Raising a lower bound with batches of operators: the valence electrons of AlN⁻ at 3.50 Å

AlN⁻, with its nuclei 3.50 Å apart along z. We keep 9 electrons in 8 atom-centred combinations of ROHF/cc-pVDZ orbitals of the doublet, and freeze the other 12. They are 1 = s(N), 2 = s(Al), 3 = px(Al), 4 = px(N), 5 = py(Al), 6 = py(N), 7 = pz(N), 8 = pz(Al).

Let a_p and b_p remove an up and a down electron from orbital p, and E_pq = a_p†a_q + b_p†b_q. Then H = Σ h_pq E_pq + ½ Σ (pq|rs) (E_pq E_rs − δ_qr E_ps) is defined by these rounded integrals, with h_pq = h_qp and (pq|rs) = (qp|rs) = (rs|pq). Any others are set to zero. That can drop small repulsion integrals. With that and the rounding, this H is only a model of the active space. Energies are in millihartree.
h11 = −3858, h22 = −1727, h33 = −1474, h44 = −3270, h55 = −1474, h66 = −3270, h77 = −3352, h88 = −1619, h12 = 5, h17 = 47, h18 = −57, h27 = −7, h28 = −189, h34 = 64, h56 = 64, h78 = 19
(11|11) = 672, (11|22) = 144, (11|33) = 147, (11|44) = 628, (11|55) = 147, (11|66) = 628, (11|77) = 644, (11|88) = 172, (22|22) = 349, (22|33) = 301, (22|44) = 144, (22|55) = 301, (22|66) = 144, (22|77) = 147, (22|88) = 311, (33|33) = 291, (33|44) = 148, (33|55) = 259, (33|66) = 146, (33|77) = 149, (33|88) = 269, (44|44) = 632, (44|55) = 146, (44|66) = 569, (44|77) = 584, (44|88) = 170, (55|55) = 291, (55|66) = 148, (55|77) = 149, (55|88) = 269, (66|66) = 632, (66|77) = 584, (66|88) = 170, (77|77) = 666, (77|88) = 176, (88|88) = 316
(14|14) = 128, (16|16) = 128, (17|17) = 132, (23|23) = 64, (25|25) = 64, (28|28) = 64, (34|34) = 2, (35|35) = 16, (38|38) = 18, (46|46) = 31, (47|47) = 32, (56|56) = 2, (58|58) = 18, (67|67) = 32, (78|78) = 2
(11|12) = −2, (11|17) = −2, (11|18) = 7, (11|27) = 4, (11|28) = 33, (11|34) = −14, (11|56) = −14, (11|78) = 4, (22|17) = −17, (22|18) = −8, (22|28) = −7, (22|34) = −11, (22|56) = −11, (22|78) = 5, (33|12) = −2, (33|17) = −15, (33|18) = −5, (33|27) = 2, (33|28) = 6, (33|34) = −8, (33|56) = −7, (33|78) = 2, (44|12) = −2, (44|18) = 6, (44|27) = 4, (44|28) = 31, (44|34) = −14, (44|56) = −12, (44|78) = 3, (55|12) = −2, (55|17) = −15, (55|18) = −5, (55|27) = 2, (55|28) = 6, (55|34) = −7, (55|56) = −8, (55|78) = 2, (66|12) = −2, (66|18) = 6, (66|27) = 4, (66|28) = 31, (66|34) = −12, (66|56) = −14, (66|78) = 3, (77|12) = −2, (77|17) = 3, (77|18) = 7, (77|27) = 4, (77|28) = 34, (77|34) = −13, (77|56) = −13, (77|78) = 4, (88|12) = −2, (88|17) = −24, (88|18) = −6, (88|28) = 16, (88|34) = −7, (88|56) = −7
(12|28) = −3, (13|14) = −4, (14|23) = 4, (14|38) = 4, (14|48) = 3, (15|16) = −4, (16|25) = 4, (16|58) = 4, (16|68) = 3, (17|18) = 3, (17|28) = −7, (17|78) = 6, (18|28) = 2, (23|24) = −4, (23|38) = 6, (23|48) = 2, (25|26) = −4, (25|58) = 6, (25|68) = 2, (27|28) = 3, (28|78) = −5

E₀ is the lowest energy of this finite-basis H for 9 electrons with total spin 1/2. ⟨H⟩ is linear in the moments γ_pq = ⟨E_pq⟩ and Γ(pq|rs) = ⟨E_pq E_rs⟩ − δ_qr γ_ps, the spin-free one- and two-electron reduced density matrices (RDMs). As H is real, we can take the state to be real, with γ_pq = γ_qp and Γ(pq|rs) = Γ(rs|pq) = Γ(qp|sr). Minimizing ⟨H⟩ over all values of the moments that meet a chosen set of necessary conditions is a semidefinite program, and gives a lower bound (the variational 2-RDM method, or bootstrap).

Our operators are the excitations E_pq, the triplet excitations M_pq = √6 b_p†a_q, the singlet pairs S_pq = b_q a_p + b_p a_q, the triplet pairs T_pq = √6 a_q a_p, the hole pairs S† and T†, and c_p = √2 a_p and c†. The square roots only clear fractions. Averaging a state over all directions of its spin leaves γ and Γ unchanged, so we always do so, for trial states too. Then γ and Γ determine the averages of our operators' products.

The N-representability conditions that we impose are:
- Sum rules, two for the number of electrons and one for the total spin: Σ γ_pp = 9, Σ_r Γ(pq|rr) = 8γ_pq and Σ Γ(pq|qp) = −24.
- Box bounds: 0 ≤ γ_pp ≤ 2, 0 ≤ Γ(pp|qq) ≤ 4, and any other γ is within ±1 and Γ within ±2.
- ⟨A†A⟩ ≥ 0 for each single operator A above.
- The square O†O has ⟨O†O⟩ ≥ 0 for every real combination O of the operators in a chosen basis, so that their moment matrix ⟨A†B⟩ is positive semidefinite. It has a block for each type of operator, and the constant 1 counts as type E. Complete blocks give the P (S, T), Q (S†, T†) and G (E, M) conditions.

This H is small enough to diagonalize, so we do that first. To make a trial state, we take the main kets of the exact lowest state, and optimize and round their amplitudes. This trial state, which we don't normalize, gives an upper bound. In its kets, pq creates the singlet pair a_p†b_q† + a_q†b_p†, pp creates a_p†b_p†, and a lone p creates a_p†.
ψ = 20|11 22 34 77 6⟩ − 20|11 22 34 78 6⟩ − 11|11 22 46 78 3⟩ − 9|11 22 44 78 6⟩ + 8|11 22 46 77 3⟩ + 5|11 22 36 47 8⟩ + 5|11 22 38 67 4⟩ + 4|11 22 33 77 6⟩ − 3|11 22 44 67 8⟩ + 3|11 22 44 77 6⟩ − 3|11 34 55 77 6⟩ + 2|11 22 34 77 5⟩ + 2|11 22 44 88 6⟩ − 2|11 34 77 88 6⟩ + 2|18 22 34 77 6⟩ − |11 22 33 78 6⟩ + |11 22 34 88 6⟩ + |11 22 44 77 5⟩ − |11 22 44 78 5⟩ + |11 33 44 78 6⟩ + |11 34 55 78 6⟩ + |11 36 48 55 7⟩ + |11 37 55 68 4⟩ + |11 44 55 78 6⟩ − |11 46 55 77 3⟩ + |17 22 34 88 6⟩ + |18 22 46 77 3⟩
Its energy is U ≈ −13758.764. The orbitals hold 1.99, 1.95, 0.93, 1.08, 0.05, 0.99, 1.40 and 0.62 electrons, each rounded separately. By the gap we mean U minus the lower bound, and by a gain or loss a rise or fall of the lower bound. We also solve with complete blocks beforehand, and use that bound and E₀ to judge our progress and decide when to stop.

We start from 177 operators, and add 5 by a quick search that, after each solve, takes the candidate with the highest estimated gain per operator. That gives this basis:
Complete blocks: c, c†
Block E: all but E27, E37, E47, E48, E57, E58, E67, E68, E71, E72, E73, E74, E75, E76, E81, E82, E83, E84 and E86
Block M: all but M17, M18, M27, M28, M37, M38, M47, M48, M57, M58, M67, M68, M71, M72, M73, M74, M75, M76, M81, M82, M83, M84, M85 and M86
Block S: all but S17, S18, S27, S28, S37, S38, S47, S48, S57, S58, S67 and S68
Block S†: all but S17†, S18†, S27†, S28†, S37†, S38†, S47†, S48†, S57†, S58†, S67† and S68†
Block T: all but T17, T18, T27, T28, T37, T38, T47, T48, T57, T58, T67 and T68
Block T†: all but T17†, T18†, T27†, T28†, T37†, T38†, T47†, T48†, T57†, T58†, T67† and T68†
The bound is then −13988.9.

For a large molecule, one solve for each operator is too slow, so here we add batches of up to 7. A candidate is an operator or small group that would give its block a negative eigenvalue at the minimizer, and its square is that of the lowest eigenvector. In each round we shortlist up to 80 candidates, by cheap estimates that use ψ. Choices are made before rounding, and ties or very near ties are broken arbitrarily. Gains, losses and computed bounds follow from the rounded gaps, so a very small gain or loss shows as zero. Moments, matrix entries, weights and other diagnostics are each rounded from unrounded values, so they can disagree in the last digits, or show as zero when small. Numbers are computed in floating point unless they are called proved. Proved bounds are rounded outwards, and the windows between them come from the printed numbers. By the minimizer we mean the optimal moments, taken near their analytic centre if they aren't unique.

If a square averages to −v at the minimizer, forcing it up to zero should raise the bound by about kv²/2, where k is its stiffness. A new operator often gains more than that, since it allows other squares too. One extra solve gives the stiffness of every square: 1/k = gᵀ(∇²Φ)⁻¹g, where g is the gradient of that average with respect to the independent moments, and Φ = −μ Σ log det is the interior-point solver's barrier, summed over the blocks and scalar inequalities, at the central path's point with μ = gap/200.

Candidates can overlap, if they push the minimizer the same way. With C_ij = g_iᵀ(∇²Φ)⁻¹g_j, the overlap of two is C_ij/√(C_ii C_jj), and a batch's joint estimate is the maximum of w·v − wᵀCw/2 over weights w ≥ 0. We fill batches in several ways: by violation per operator, by estimate per operator, by whatever adds most to the joint estimate per operator, and by estimate within each of the two most promising blocks, if that gives a full batch that is new. To offset the factors √6, we divide the violations in blocks M, T and T† by 3 before comparing them. We then solve again for each batch and keep the best. The gains of single candidates and pairs are shown only for comparison, and the pairs are mostly those with the lowest and highest overlaps.

The dual solution is a certificate: it writes ⟨H⟩ as the bound plus nonnegative terms, such as weighted squares. A term's slack is its value in ψ, so the slacks add up to the gap and show where the bound, or ψ, falls short. In a tight certificate, an operator's square can therefore have a large weight only if the operator nearly annihilates ψ. A certificate's split into squares isn't unique, so squares that we quote in different places can come from different splits.

Round 1. The gap is 230.1.
Terms with most slack, taking at most one from each block: the square of E22 + 0.9 E33 + 0.89 E55 − 3.01 + … with weight 249 has 36; 6.0(2 + Γ(14|84)) has 12.
The off-diagonal moments that lower the minimizer's energy most, relative to ψ, are Γ(25|52) = −0.73 (−0.01 in ψ; coefficient 64 in ⟨H⟩, counting every term with this moment), Γ(11|56) = 0.92 (0.10 in ψ; coefficient −28 in ⟨H⟩), γ18 = 0.28 (0.10 in ψ; coefficient −114 in ⟨H⟩) and Γ(22|56) = 0.99 (0.10 in ψ; coefficient −22 in ⟨H⟩).
The candidates in any of the batches:
add | lowest eigenvector of the enlarged matrix | eigenvalue −v | eigenvector's square in ψ | k | kv²/2 | gain
E27 | 0.7 E27 − 0.4 E22 − 0.3 E88 + 0.3 E66 + … | −4.4 | 0.13 | 9.2 | 89 | 41.4
E48 | 0.7 E48 + 0.4 E23 + 0.4 E14 + 0.3 E32 + … | −3.6 | 0.47 | 18 | 117 | 35.3
E58 | 0.7 E58 + 0.6 E25 + 0.4 E16 − 0.2 E26 + … | −0.61 | 0.31 | 37 | 6.9 | 6.2
E68 | 0.7 E68 + 0.4 E25 + 0.4 E16 + 0.3 E52 + … | −3.6 | 0.58 | 18 | 117 | 35.7
E72 | 0.7 E72 − 0.4 E22 − 0.3 E88 + 0.3 E77 + … | −4.4 | 0.39 | 12 | 116 | 42.7
E84 | 0.7 E84 + 0.4 E23 + 0.4 E14 + 0.3 E41 + … | −3.4 | 0.64 | 19 | 110 | 35.6
E86 | 0.7 E86 + 0.4 E25 + 0.4 E16 + 0.3 E61 + … | −3.4 | 0.70 | 18 | 104 | 33.7
M18 | 0.7 M18 − 0.4 M66 − 0.4 M44 − 0.2 M55 + … | −4.3 | 1.1 | 5.6 | 52 | 23.5
S18 | 0.7 S18 + 0.5 S66 + 0.5 S44 − 0.05 S34 + … | −5.1 | 0.37 | 7.4 | 96 | 23.2
S27 | 0.7 S27 + 0.6 S77 − 0.4 S22 − 0.07 S88 + … | −4.3 | 1.7 | 3.3 | 31 | 12.6
S18† | 0.7 S18† + 0.5 S44† + 0.5 S66† + 0.05 S56† + … | −5.6 | 0.02 | 7.5 | 118 | 24.7
S27† | 0.7 S27† − 0.6 S22† + 0.4 S77† − 0.06 S88† + … | −5.6 | 0.03 | 3.4 | 53 | 15.7
S28† | 0.7 S28† − 0.4 S78† + 0.3 S34† + 0.3 S56† + … | −3.5 | 0.57 | 5.1 | 31 | 30.8
S38† | 0.7 S24† + 0.6 S38† + 0.3 S23† + 0.1 S13† + … | −1.3 | 0.21 | 10 | 8.5 | 6.6
S48† | 0.8 S14† + 0.6 S48† − 0.07 S23† + 0.05 S13† + … | −1.6 | 0.34 | 28 | 36 | 11.8
S58† | 0.8 S26† + 0.7 S58† − 0.07 S16† + 0.05 S15† + … | −1.3 | 0.58 | 10 | 8.5 | 5.6
S68† | 0.8 S16† + 0.6 S68† − 0.05 S15† + 0.03 S25† + … | −1.6 | 0.37 | 29 | 37 | 11.7
T28† | 0.7 T28† − 0.5 T78† + 0.4 T56† + 0.3 T34† + … | −3.7 | 0.58 | 6.7 | 46 | 25.0
Some pairs of them:
one | other | overlap | gain from both
E48 | E84 | 0.89 | 38.7
E58 | S27 | −0.01 | 18.8
M18 | S58† | −0.15 | 29.5
S27 | S27† | 0.88 | 16.6
The batches:
filled by | candidates | sum of estimates | joint estimate | gain
most violated | S18†; S27†; S18; E72; E27; S27; E48 | 620 | 310 | 100.6
highest estimates | S18†; E48; E68; E72; E84; E86; S18 | 778 | 390 | 125.1
best joint estimate | S18†; E72; E68; E48; M18; T28†; S27† | 619 | 411 | 129.1
block E only | E48; E68; E72; E84; E86; E27; E58 | 659.9 | 362 | 134.4
block S† only | S18†; S27†; S68†; S48†; S28†; S38†; S58† | 292.0 | 301 | 106.4
We keep E27, E48, E58, E68, E72, E84 and E86.

Round 2. The gap is 95.7.
Slack in each block or other part of the certificate, leaving out any that rounds to zero: single operators 4, E 64, M 10, S 3, S† 11, c† 4.
Terms with most slack: the square of E22 + 0.91 E33 + 0.88 E55 − 3.13 + … with weight 267 has 37.
Off the diagonal, the energy is lowered most by γ28 = 0.13 (0.00 in ψ; coefficient −378 in ⟨H⟩), Γ(25|52) = −0.69 (−0.01 in ψ; coefficient 64 in ⟨H⟩), Γ(11|56) = 0.95 (0.10 in ψ; coefficient −28 in ⟨H⟩) and γ18 = 0.28 (0.10 in ψ; coefficient −114 in ⟨H⟩).
The candidates in any of the batches:
add | eigenvector | −v | in ψ | k | kv²/2 | gain
E37 | 0.8 E38 + 0.4 E37 + 0.4 E32 + 0.2 E41 + … | −0.16 | 0.28 | 2.2 | <0.1 | 0.0
E57 | 0.9 E58 + 0.4 E57 + 0.3 E68 − 0.2 E51 + … | −0.13 | 0.30 | 5.0 | <0.1 | 0.1
E67 | 0.7 E58 − 0.6 E67 − 0.3 E62 − 0.1 E52 + … | −0.25 | 0.55 | 1.2 | <0.1 | 0.1
E71 | 0.7 E28 − 0.4 E71 − 0.3 E18 + 0.2 E21 + … | −0.14 | 0.12 | 170 | 1.7 | 4.2
E81 | 0.5 E88 − 0.5 E11 + 0.4 E22 − 0.2 E81 + … | −0.076 | 0.15 | 410 | 1.2 | 8.2
E82 | 0.6 E28 − 0.5 E17 + 0.4 E12 + 0.4 E82 + … | −0.21 | 0.13 | 130 | 2.9 | 6.4
E83 | 0.7 E23 + 0.6 E83 + 0.3 E14 + 0.1 E13 + … | −0.57 | 0.17 | 40 | 6.5 | 6.1
M18 | 0.7 M18 − 0.5 M43 + 0.3 M88 − 0.2 M65 + … | −0.45 | 0.21 | 8.5 | 0.9 | 1.8
M27 | 0.7 M27 − 0.5 M78 − 0.4 M22 − 0.2 M77 + … | −0.86 | 0.39 | 0.41 | 0.2 | 2.8
M28 | 0.7 M28 − 0.5 M33 + 0.3 M22 + 0.2 M43 + … | −1.0 | 0.54 | 5.2 | 2.6 | 3.1
M81 | 0.7 M11 − 0.4 M78 − 0.2 M88 + 0.2 M81 + … | −0.21 | 0.25 | 28 | 0.6 | 4.8
M82 | 0.6 M22 + 0.5 M12 − 0.4 M33 + 0.3 M82 + … | −0.47 | 0.77 | 17 | 1.9 | 5.3
S28 | 0.7 S28 − 0.5 S33 + 0.3 S77 + 0.3 S66 + … | −0.33 | 0.48 | 8.4 | 0.5 | 1.1
S38 | 0.7 S38 + 0.6 S23 − 0.3 S24 + … | −0.57 | 0.30 | 26 | 4.2 | 3.3
S18† | 0.7 S18† + 0.4 S44† + 0.3 S66† + 0.3 S11† + … | −0.14 | 0.050 | 29 | 0.3 | 0.8
S28† | 0.7 S28† + 0.5 S77† + 0.3 S66† − 0.3 S78† + … | −0.65 | 0.039 | 7.1 | 1.5 | 4.2
S38† | 0.8 S23† + 0.5 S38† + 0.3 S13† − 0.3 S24† + … | −0.44 | 0.14 | 25 | 2.4 | 2.4
Some pairs of them:
one | other | overlap | gain from both
E82 | E83 | −0.01 | 13.4
M18 | S38 | −0.26 | 6.8
S28 | S28† | 0.83 | 5.0
S38 | S38† | 0.83 | 3.4
The batches:
filled by | candidates | sum of estimates | joint estimate | gain
most violated | S28†; E83; S38; S38†; S28; M28; M27 | 17.9 | 8.2 | 13.2
highest estimates | E83; S38; E82; S38†; M28; M82; E71 | 22.2 | 10 | 17.1
best joint estimate | E83; E82; M18; S28†; M81; E81; S18† | 13.9 | 14 | 25.6
block E only | E83; E82; E71; E81; E57; E67; E37 | 12.3 | 10 | 20.8
We keep E81, E82, E83, M18, M81, S18† and S28†.

Round 3. The gap is 70.1.
Off the diagonal, the energy is lowered most by Γ(25|52) = −0.58 (−0.01 in ψ; coefficient 64 in ⟨H⟩), γ28 = 0.06 (0.00 in ψ; coefficient −378 in ⟨H⟩) and Γ(11|56) = 0.85 (0.10 in ψ; coefficient −28 in ⟨H⟩).
The candidates in any of the batches:
add | eigenvector | −v | in ψ | k | kv²/2 | gain
E37 | 0.7 E38 + 0.5 E23 + 0.3 E37 + 0.3 E48 + … | −0.052 | 0.12 | 1.2 | <0.1 | 0.0
E47 | 0.7 E47 − 0.6 E38 + 0.2 E42 + 0.2 E83 + … | −0.14 | 0.12 | 0.92 | <0.1 | 0.0
E57 | 0.7 E58 + 0.5 E25 + 0.3 E57 + 0.3 E68 + … | −0.052 | 0.24 | 1.2 | <0.1 | 0.0
E67 | 0.7 E67 − 0.6 E58 + 0.2 E62 + 0.2 E85 + … | −0.14 | 0.49 | 0.92 | <0.1 | 0.0
E71 | 0.5 E28 − 0.4 E18 + 0.4 E77 − 0.2 E71 + … | −0.018 | 0.095 | 430 | 0.1 | 0.3
M27 | 0.8 M27 − 0.4 M77 + 0.3 M87 − 0.2 M33 + … | −0.48 | 0.21 | 0.13 | <0.1 | 1.5
M28 | 0.7 M28 + 0.5 M77 + 0.3 M88 + 0.2 M22 + … | −0.51 | 0.30 | 8.5 | 1.1 | 1.9
M72 | 0.7 M22 − 0.4 M78 − 0.4 M72 − 0.2 M12 + … | −0.30 | 0.25 | 0.70 | <0.1 | 0.8
M82 | 0.8 M22 + 0.4 M12 + 0.3 M88 + 0.2 M82 + … | −0.064 | 0.21 | 70 | 0.1 | 0.4
M83 | M13 + 0.2 M14 + 0.1 M83 + 0.06 M41 + … | −0.0048 | 0.012 | 190 | <0.1 | 0.0
M84 | 0.8 M13 − 0.6 M14 − 0.1 M84 − 0.08 M24 + … | −0.0069 | 0.035 | 140 | <0.1 | 0.0
M86 | 0.8 M15 − 0.6 M16 − 0.1 M86 − 0.08 M26 + … | −0.0069 | 0.017 | 140 | <0.1 | 0.0
S27† | 0.7 S27† − 0.5 S78† + 0.4 S77† + 0.2 S88† + … | −0.27 | 0.058 | 5.4 | 0.2 | 1.9
S47† | 0.7 S47† − 0.7 S23† − 0.08 S14† − 0.07 S13† + … | −0.12 | 0.028 | 0.17 | <0.1 | 0.0
S67† | 0.7 S67† − 0.7 S25† − 0.08 S16† − 0.07 S15† + … | −0.12 | 0.026 | 0.17 | <0.1 | 0.0
T18 | T78 − 0.2 T18 + … | −0.044 | 0.25 | 71 | 0.1 | 0.3
T18, T27 | T78 − 0.2 T18 − 0.1 T27 + … | −0.11 | 0.33 | 62 | 0.4 | 1.0
T18† | 0.8 T18† − 0.6 T12† + 0.09 T78† + … | −0.0012 | 0.0022 | 340 | <0.1 | 0.0
T27† | 0.9 T27† − 0.5 T78† + 0.03 T12† | −0.28 | 0.077 | 24 | 0.9 | 0.9
T28† | 0.6 T12† + 0.6 T28† − 0.4 T78† − 0.04 T34† + … | −0.047 | 0.080 | 54 | 0.1 | 0.1
T37† | 0.6 T13† − 0.6 T23† + 0.5 T24† − 0.3 T37† + … | −0.076 | 0.10 | 0.43 | <0.1 | 0.0
T47† | 0.8 T14† − 0.5 T24† − 0.3 T47† − 0.06 T13† + … | −0.029 | 0.074 | 0.52 | <0.1 | 0.0
T57† | 0.6 T15† − 0.6 T25† + 0.5 T26† − 0.3 T57† + … | −0.076 | 0.17 | 0.43 | <0.1 | 0.0
T67† | 0.8 T16† − 0.5 T26† − 0.3 T67† − 0.06 T15† + … | −0.029 | 0.091 | 0.52 | <0.1 | 0.0
Some pairs of them:
one | other | overlap | gain from both
E47 | T47† | 0.65 | 0.0
E57 | S27† | −0.52 | 1.9
E67 | T67† | 0.65 | 0.0
T28† | T67† | 0.01 | 0.1
The batches:
filled by | candidates | sum of estimates | joint estimate | gain
most violated | S27†; M28; M27; E47; E67; S47†; S67† | 1.3 | 1.2 | 3.0
highest estimates | M28; T27†; S27†; T18, T27; M82; E71 | 2.8 | 1.5 | 3.6
best joint estimate | M28; T27†; S27†; E37; E57; T18; E71 | 2.4 | 1.6 | 3.2
block M only | M28; M82; M72; M27; M84; M86; M83 | 1.2 | 1.1 | 4.4
block T† only | T27†; T28†; T37†; T57†; T18†; T47†; T67† | 1.0 | 0.9 | 1.4
We keep M27, M28, M72, M82, M83, M84 and M86.

With 21 operators added, the bound is −13824.5 and the gap is 65.7. We stop here, because none of the batches that we try next would close even a twentieth of the gap.

To judge what completing one block would gain, we can add up kv²/2 over the negative eigenvectors that it would have at the last minimizer:
block | lowest eigenvalue | Σ kv²/2 | gain
E | −0.14 | 0.1 | 0.5
M | −0.39 | 0.1 | 1.0
S | −0.19 | 0.1 | 1.5
S† | −0.32 | 0.1 | 3.4
T | −0.070 | 0.2 | 0.6
T† | −0.11 | <0.1 | 0.0
Completing every block, which gives all of P, Q and G, would leave a gap of 57.4. Adding the T1 and T2 conditions as well, ⟨O†O + OO†⟩ ≥ 0 for every cubic O, would leave 36.7.

The sum-of-squares certificate for the conditions that we chose, rounded to rational numbers and verified in exact arithmetic, proves E₀ ≥ −13824.6. These are some of its main squares:
weight | operator | slack
356 | E22 + 0.91 E33 + 0.91 E55 − 3.64 + … | 30
77 | M11 + 0.11 M78 + 0.1 M81 + 0.06 M77 + … | 1
51 | E25 + 0.16 E52 + 0.1 E26 + 0.08 E85 + … | 1
39 | S22† + 0.26 S55† + 0.25 S33† + 0.25 S88† + … | 4
27 | E44 + 0.52 E66 − 0.43 E78 − 1.8 + … | 2
13 | S88 + 0.28 S78 + 0.21 S77 + 0.19 S22 + … | 1
To see why M11 and M81 go together, note that M11|18 22 34 77 6⟩ = −M81|11 22 34 77 6⟩. These kets have amplitudes 2 and 20 in ψ, so they cancel in M11 + 0.1 M81. Its square averages to 0.010 in ψ, against 0.029 for M11 alone.
Since E25 takes an electron from the nearly empty py(Al), it nearly annihilates ψ, and its square averages to only 0.041 there.

With the trial state, we have proved −13824.6 ≤ E₀ ≤ −13758.7, a window of 65.9. Our earlier diagonalization gave E₀ ≈ −13767.2, so the lower bound is off by 57.4 and the upper by 8.5.